Two-sided bounds on the π ionization energies of 1-methylpyrrole

1-Methylpyrrole, C₅H₇N, has the SMILES Cn1cccc1, whose order numbers its heavy atoms. Its heavy atoms are held planar, with these (x, y, z) in Å and their images under x → −x: C1 (0, 0.01, 1.88), N2 (0, 0, 0.43), C3 (0, 1.12, −0.37), C4 (0, 0.71, −1.69), C5 (0, −0.71, −1.69), C6 (0, −1.12, −0.37), H on C1 (−0.89, 0.51, 2.27), H on C1 (0, −1.03, 2.24). The other hydrogens lie on the outer bisectors, with C–H = 1.09 Å. π means odd in x. Ĥ is the Coulomb Hamiltonian of 8 π electrons (36 more are frozen) in 7 orbitals: π₁² π₂² π₃² π₄² of Hartree–Fock (RHF) in cc-pVDZ, and the 3 virtual π combinations closest to the STO-3G space. Its rounded integrals define a finite-basis problem, not the continuum one. Energies are in eV, with totals counted from E(RHF) = −247.857 Eh. The Fock levels are π₁ −17.14 (36% on C1), π₂ −14.07, π₃ −8.94 (33% on N2), π₄ −7.85, π₅ 7.94 (31% each on C3 and C6), π₆ 10.29 and π₇ 17.27 (49% on H). Percentages are uncertified weights of orbitals on atoms (all H together) and, below, of vectors in excitations i → a of the RHF determinant (only the largest are listed).

ψ is the lowest of 490 ¹A′ states (in Cs). Bound the vertical ionization energies I₁ ≤ I₂ ≤ …, counted within each symmetry, to ²A″ states of C₅H₇N⁺ in the same orbitals, with trial spaces of up to n + 1 holes and n particles (1h, 2h1p, …) and sharp floors under higher levels. Bounds are rounded outwards. Widths are taken from the printed bounds; other table entries, intermediate steps and diagnostics use unrounded values.

As exceptions, the intervals for I + ε and comparisons between bounds come from the printed numbers. In the tables, the Ritz value θ₁ is an upper bound, and so is rounded up.

A converged Temple bound fixes ψ's energy at −1.4983. Counted from there, Ritz values θ_j are upper bounds on I_j. Let W be the Gram matrix of their residuals, with W₁₁ = σ₁². Let β_m be level m + 1, rounded down after an untimed diagonalization and proved by a Cholesky factorization, so that I_(m+1) ≥ β_m. If θ_m < β_m, the eigenvalues of the m×m matrix θ_j δ_jk − W_jk/√((β_m − θ_j)(β_m − θ_k)) are lower bounds on I₁ to I_m (Lehmann; Temple for m = 1).

²A″ has 784 states, beginning with 91% π₄ hole, 89% π₃ hole, 61% π₂ hole and 56% π₄² → π₅, and β₁ = 8.45, β₂ = 12.46 and β₃ = 15.59. The bare π₄ hole has θ = 7.849 + 1.498, and 23% of its variance is from 2h1p terms; its largest part is 11% π₁² π₄ → π₇². At 3h2p, θ₁ = 7.860, θ₂ = 8.544, W₁₁ = 3.127, W₂₂ = 4.032 and |W₁₂| = 0.01068. Temple gives I₁ ≥ 7.860 − 3.127/(8.45 − 7.860) ≈ 2.55. For m = 2 the diagonal is 7.860 − 3.127/4.600 = 7.18 and 8.544 − 4.032/3.916 = 7.51, and the coupling 0.01068/√(4.600×3.916) = 0.00252, so I₁ ≥ 7.18 and I₂ ≥ 7.51.
space | size | ms | θ₁ | σ₁ | I₁ ≥ (m = 1) | I₁ ≥ (m = 2) | I₁ ≥ (m = 3) | I₂ without β₁ | I₃ without β₂
1h | 4 | 2 | 9.35 | 5.91 | – | −10.76 | −1636 | [2.18, 10.44] | [3.74, 15.57]
2h1p | 52 | 1 | 8.78 | 5.35 | – | −1.52 | −3.37 | [4.37, 9.65] | [4.57, 13.85]
3h2p | 244 | 3 | 7.87 | 1.77 | 2.55 | 7.18 | 7.45 | [7.94, 8.55] | [10.27, 12.64]
4h3p | 540 | 14 | 7.81 | 1.04 | 6.13 | 7.57 | 7.66 | [8.26, 8.48] | [11.85, 12.51]
5h4p | 732 | 32 | 7.7871 | 0.213 | 7.7185 | 7.7773 | 7.7812 | [8.4440, 8.4526] | [12.438, 12.465]
6h5p | 780 | 39 | 7.7866 | 0.0760 | 7.7778 | 7.7853 | 7.7858 | [8.4503, 8.4520] | [12.4582, 12.4641]
At 3h2p, m = 3 is 13 times as tight as Temple.

The best bounds, including those from β, compare with Koopmans' theorem (ε is the Fock level, as rounded) as follows, for the distinct tabulated levels enclosed to within 2 eV:
state | largest part | I | width/I | Koopmans' −ε | I + ε
1 ²A″ | 91% π₄ hole | [7.7858, 7.7866] | 0.010% | 7.85 | [−0.0642, −0.0634]
2 ²A″ | 89% π₃ hole | [8.4503, 8.4520] | 0.020% | 8.94 | [−0.4897, −0.4880]
3 ²A″ | 61% π₂ hole | [12.46, 12.4641] | 0.033% | 14.07 | [−1.6100, −1.6059]